Replacing the long-range repulsion in a C₁₀H₁₀ hydrocarbon with one square by a short-range lower bound

The molecule is C₁₀H₁₀, with the SMILES C=CC=CC1=CC(=C)C1=C. Its 10 carbons, numbered in that order, have one π orbital each, and the 10 bonds are 1–2–…–8, 9–10, 5–9 and 7–9. The Hamiltonian is H = −Σ tᵢⱼhᵢⱼ + U Σ nᵢ↑nᵢ↓ + Σ Vᵢⱼ(nᵢ − 1)(nⱼ − 1), where hᵢⱼ = Σσ (c†ᵢσ cⱼσ + h.c.) hops along a bond. The hopping tᵢⱼ is 2.2 eV on 2–3, 4–5, 5–9, 6–7 and 7–9, and 2.6 eV on the other bonds, with U = 11.26 eV. The geometry is idealized as flat, with bonds of 1.4 Å, regular rings, radial bonds from the rings and 120° angles in the chains; 1–2–3–4, 2–3–4–5 and 3–4–5–9 are trans. The last sum has each pair of atoms once. At r Å apart, Vᵢⱼ is Ohno's form U/√(1 + (Ur/14.4)²) rounded to 0.01 eV, which at the shortest distances gives 7.59 eV at 1.40 Å, 6.11 eV at 1.98 Å and 5.25 eV at 2.425 Å.

E₀ is the lowest energy of this finite Pariser–Parr–Pople model with 10 π electrons. How much of the repulsion can a short-range model keep, while staying below it as an operator?

Bounds are rounded outwards (lower ones down, upper ones up), and the uniform repulsion W is rounded down. Errors come from the printed numbers.

Up to one-body terms the repulsion is ½Σᵢⱼ Vᵢⱼnᵢnⱼ, with Vᵢᵢ = U. Some of its rows are:
atom 1: 11.26, 7.59, 5.25, 3.67, 2.87, 2.60, 2.13, 1.79, 2.27, 2.00
atom 2: 7.59, 11.26, 7.59, 5.25, 3.67, 3.08, 2.50, 2.03, 2.79, 2.44
atom 3: 5.25, 7.59, 11.26, 7.59, 5.25, 4.30, 3.24, 2.50, 3.60, 2.93
atom 4: 3.67, 5.25, 7.59, 11.26, 7.59, 4.99, 3.98, 2.91, 4.99, 3.98
atom 5: 2.87, 3.67, 5.25, 7.59, 11.26, 7.59, 6.11, 3.98, 7.59, 4.99
atom 6: 2.60, 3.08, 4.30, 4.99, 7.59, 11.26, 7.59, 4.99, 6.11, 3.98
atom 7: 2.13, 2.50, 3.24, 3.98, 6.11, 7.59, 11.26, 7.59, 7.59, 4.99
atom 8: 1.79, 2.03, 2.50, 2.91, 3.98, 4.99, 7.59, 11.26, 4.99, 3.98

Put xᵢ = nᵢ − 1, so that Σxᵢ = 0; all eigenvalues below are on such neutral vectors. If V − W is positive semidefinite on them, dropping ½x·(V − W)x can only lower the energy. This is Onsager's argument, and it leaves the repulsion W and a one-body potential. The simpler model's ground state, tried in the full H, also gives an upper bound. A uniform on-site W can be as large as V's least eigenvalue, 1.702 eV, whose charge pattern is (0.01, −0.03, 0.13, −0.26, 0.51, −0.34, 0.45, −0.14, −0.53, 0.20). With W = 1.7 eV, the dropped term's mean in H's numerical ground state is spread over V's eigenvectors as follows.

eigenvalue v | ⟨x²⟩ along it | ½(v − 1.7)⟨x²⟩
1.702 | 0.6804 | 0.001
2.425 | 0.6550 | 0.237
2.805 | 0.5305 | 0.293
3.574 | 0.5484 | 0.514
4.175 | 0.5412 | 0.670
6.289 | 0.2587 | 0.594
8.869 | 0.1436 | 0.515
10.402 | 0.1530 | 0.666
19.693 | 0.0404 | 0.363

A small semidefinite program then chooses, for each of three ranges, a W that is positive semidefinite on neutral vectors and makes that mean nearly least, and V − W ⪰ 0 is checked exactly after rounding. The table has each entry where some W isn't 0.

atom or pair | V | W on-site | W up to one bond | W up to two bonds
1 | 11.26 | 6.12 | 6.18 | 10.38
2 | 11.26 | 0.25 | 5.09 | 8.65
3 | 11.26 | 3.00 | 3.17 | 6.57
4 | 11.26 | 1.72 | 3.73 | 3.09
5 | 11.26 | 1.19 | 3.22 | 5.96
6 | 11.26 | 3.03 | 3.58 | 6.19
7 | 11.26 | 0.07 | 3.89 | 6.60
8 | 11.26 | 5.00 | 6.01 | 5.76
9 | 11.26 | 0.44 | 3.00 | 7.27
10 | 11.26 | 5.07 | 4.66 | 7.64
1–2 | 7.59 | 0 | 2.28 | 6.00
2–3 | 7.59 | 0 | 0.95 | 4.34
3–4 | 7.59 | 0 | 0.38 | 1.35
4–5 | 7.59 | 0 | 1.40 | 1.52
5–6 | 7.59 | 0 | 0.38 | 2.60
5–9 | 7.59 | 0 | 0.68 | 3.18
6–7 | 7.59 | 0 | 0.75 | 3.03
7–8 | 7.59 | 0 | 1.70 | 2.70
7–9 | 7.59 | 0 | 0.99 | 3.45
9–10 | 7.59 | 0 | 0.52 | 3.88
1–3 | 5.25 | 0 | 0 | 2.97
2–4 | 5.25 | 0 | 0 | 0.48
3–5 | 5.25 | 0 | 0 | 0.44
4–6 | 4.99 | 0 | 0 | −0.39
4–9 | 4.99 | 0 | 0 | 0.29
5–7 | 6.11 | 0 | 0 | 1.75
5–10 | 4.99 | 0 | 0 | 1.07
6–8 | 4.99 | 0 | 0 | 0.64
6–9 | 6.11 | 0 | 0 | 1.70
7–10 | 4.99 | 0 | 0 | 1.05
8–9 | 4.99 | 0 | 0 | 0.96

Each interacting model's energy is certified by Barta's inequality in Lieb's cone of spin-reflection-positive states, in about 0.2 s. The best determinant found, which breaks spin symmetry with |n↑ − n↓| up to 0.16, gives −20.031 eV, which is 1.637 eV above the last row's upper bound. Errors are measured from that bound, as shares of this correlation energy.

W | largest eigenvalue of V − W | dropped term's mean in H's state | Σ⟨nᵢ↑nᵢ↓⟩ in the simpler model | E₀ ≥ | E₀ ≤ | lower bound's error
none (Hartree) | 19.69 | 6.871 | 2.50 | −30.208 | −19.745 | 522%
uniform on-site | 17.99 | 3.853 | 2.19 | −26.221 | −20.762 | 278%
on-site | 17.41 | 2.477 | 2.00 | −24.582 | −21.079 | 178%
up to one bond | 13.15 | 1.232 | 1.91 | −23.053 | −21.474 | 85%
up to two bonds | 6.03 | 0.424 | 1.82 | −22.120 | −21.635 | 28%
all of V | 0.00 | 0.000 | 1.78 | −21.669 | −21.668 | –

Cutting V off in the fluctuations x, while keeping the one-body potential, isn't safe. Taking U alone or U and the bonds' Vᵢⱼ as W leaves least eigenvalues of −9.56 and −9.78 eV in V − W, and gives energies of about −12.607 and −28.986 eV, the first of which is above E₀.